A local average in the hard-core lattice gas on a two-dimensional net with coordination 4

The infinite net has sites A and B in each cell (x,y). The bonds are A–B, A–B(0,−1), A–B(1,−1), A–B(1,1) and their translates, where a bare letter means cell 0. Each site holds n = 0 or 1 particles. The Boltzmann weight has a factor (1 − nᵢnⱼ) for each bond and (3/2)^nᵢ for each site. Bound ⟨nᵢ⟩ on site A, averaged over the lattice's symmetries, in any periodic Gibbs state.

Bounds are rounded outwards (lower ones down, upper ones up), and the gaps between them come from the printed numbers.

Averaging over lattice symmetries keeps a state Gibbs. In a Gibbs state any finite set of free sites has Boltzmann probabilities given its boundary (the Dobrushin–Lanford–Ruelle equations), but the boundary's distribution is unknown. So any quantity's average lies between its least and greatest conditional mean, and terms that average to zero by symmetry may be added to it first. The tables give these conditional means, with one boundary state for each distinct row of means, and in each ⟨X⟩ is the wanted average. Boundary states that break an exclusion, or leave the free sites no allowed state, cannot occur and are left out.

Let site 0 = A be free, with the boundary 1 = B, 2 = B(0,−1), 3 = B(1,−1), 4 = B(1,1). Take X = n₀ and Y = (n₁ + n₂ + n₃ + n₄)/4. By symmetry ⟨X⟩ = ⟨Y⟩.
boundary | odds 0:1 | X | Y | X − (7/10)(X − Y) | X − (3/8)(X − Y)
0000 | 2:3 | 3/5 | 0 | 0.180 | 3/8
0001 | 1:0 | 0 | 1/4 | 7/40 | 0.094
0011 | 1:0 | 0 | 1/2 | 0.350 | 0.188
0111 | 1:0 | 0 | 3/4 | 0.525 | 0.281
1111 | 1:0 | 0 | 1 | 0.700 | 3/8
X − (7/10)(X − Y) is least at 0001, so ⟨X⟩ ≥ 7/40. X − (3/8)(X − Y) is greatest at 0000 and 1111, so ⟨X⟩ ≤ 3/8.

Let sites 0 = B(0,−1) and 1 = A be free, with the boundary 2 = A(0,−1), 3 = A(−1,0), 4 = A(−1,−2), 5 = B, 6 = B(1,−1), 7 = B(1,1). Take X = (n₀ + n₁)/2, Y = (n₂ + n₃ + n₄ + n₅ + n₆ + n₇)/6, V = (n₀n₆ + n₁n₃)/2 and W = (n₂n₄ + n₅n₇)/2. By symmetry ⟨X⟩ = ⟨Y⟩ and ⟨V⟩ = ⟨W⟩.
boundary | odds 00:01:10 | X | Y | V | W | X − (9/17)(X − Y) + (3/17)(V − W) | X − (3/20)(X − Y) + (1/19)(V − W)
000000 | 2:3:3 | 3/8 | 0 | 0 | 0 | 3/17 | 0.319
000001 | 2:0:3 | 3/10 | 1/6 | 0 | 0 | 0.229 | 0.280
000010 | 2:0:3 | 3/10 | 1/6 | 3/10 | 0 | 0.282 | 0.296
000011 | 2:0:3 | 3/10 | 1/3 | 3/10 | 0 | 0.371 | 1219/3800
000101 | 2:0:3 | 3/10 | 1/3 | 0 | 1/2 | 0.229 | 0.279
000111 | 2:0:3 | 3/10 | 1/2 | 3/10 | 1/2 | 0.371 | 0.319
001001 | 1:0:0 | 0 | 1/3 | 0 | 0 | 3/17 | 0.050
001011 | 1:0:0 | 0 | 1/2 | 0 | 0 | 0.265 | 0.075
001101 | 1:0:0 | 0 | 1/2 | 0 | 1/2 | 3/17 | 0.049
001111 | 1:0:0 | 0 | 2/3 | 0 | 1/2 | 0.265 | 0.074
011011 | 1:0:0 | 0 | 2/3 | 0 | 0 | 0.353 | 0.100
011111 | 1:0:0 | 0 | 5/6 | 0 | 1/2 | 0.353 | 0.099
101101 | 1:0:0 | 0 | 2/3 | 0 | 1 | 3/17 | 0.047
101111 | 1:0:0 | 0 | 5/6 | 0 | 1 | 0.265 | 0.072
111111 | 1:0:0 | 0 | 1 | 0 | 1 | 0.353 | 0.097
X − (9/17)(X − Y) + (3/17)(V − W) is least at 000000, 001001 and two other rows, so ⟨X⟩ ≥ 3/17. X − (3/20)(X − Y) + (1/19)(V − W) is greatest at 000011, so ⟨X⟩ ≤ 1219/3800.

Using every such identity gives a linear program for the boundary states' probabilities. Each row below adds one set of free sites, which replaces any that it contains. Gaps are relative to |⟨nᵢ⟩|, which is 0.254 at the Monte Carlo estimate.
region added | unknowns | ⟨nᵢ⟩ ≥ | ⟨nᵢ⟩ ≤ | gap | time
each single site | 10 | 0.176 | 0.375 | 78% | <0.01 s
B(0,−1), A | 36 | 0.176 | 0.310 | 53% | 0.01 s
B(1,−1), A | 72 | 0.176 | 0.304 | 50% | 0.03 s
A, B, A(0,1) | 172 | 0.191 | 0.298 | 42% | 0.04 s
A, B(1,1), A(0,2) | 272 | 0.207 | 0.297 | 35% | 0.06 s
B(0,−1), A, B, A(0,1) | 436 | 0.211 | 0.292 | 32% | 0.1 s
A, B, A(0,1), B(0,1), A(0,2) | 736 | 0.213 | 0.292 | 31% | 0.7 s
A, B, B(1,0), A(0,1), A(1,1), B(1,1) | 1,087 | 0.225 | 0.292 | 26% | 3 s

In row 6, the range is [0.000, 0.376] from one region and its own symmetries alone, [0.188, 0.306] with identities between single sites and [0.207, 0.299] with those between pairs. The largest shifts, in total variation, that each neighbour alone can cause in a site's distribution sum to as much as 4×3/5 = 2.40, so Dobrushin's criterion does not apply. With the weight (3/2)^(nᵢ) changed to w^(nᵢ), row 6 gives [0.199, 0.262] at w = 8/7, [0.203, 0.272] at w = 5/4, [0.221, 0.325] at w = 2 and [0.232, 0.369] at w = 3.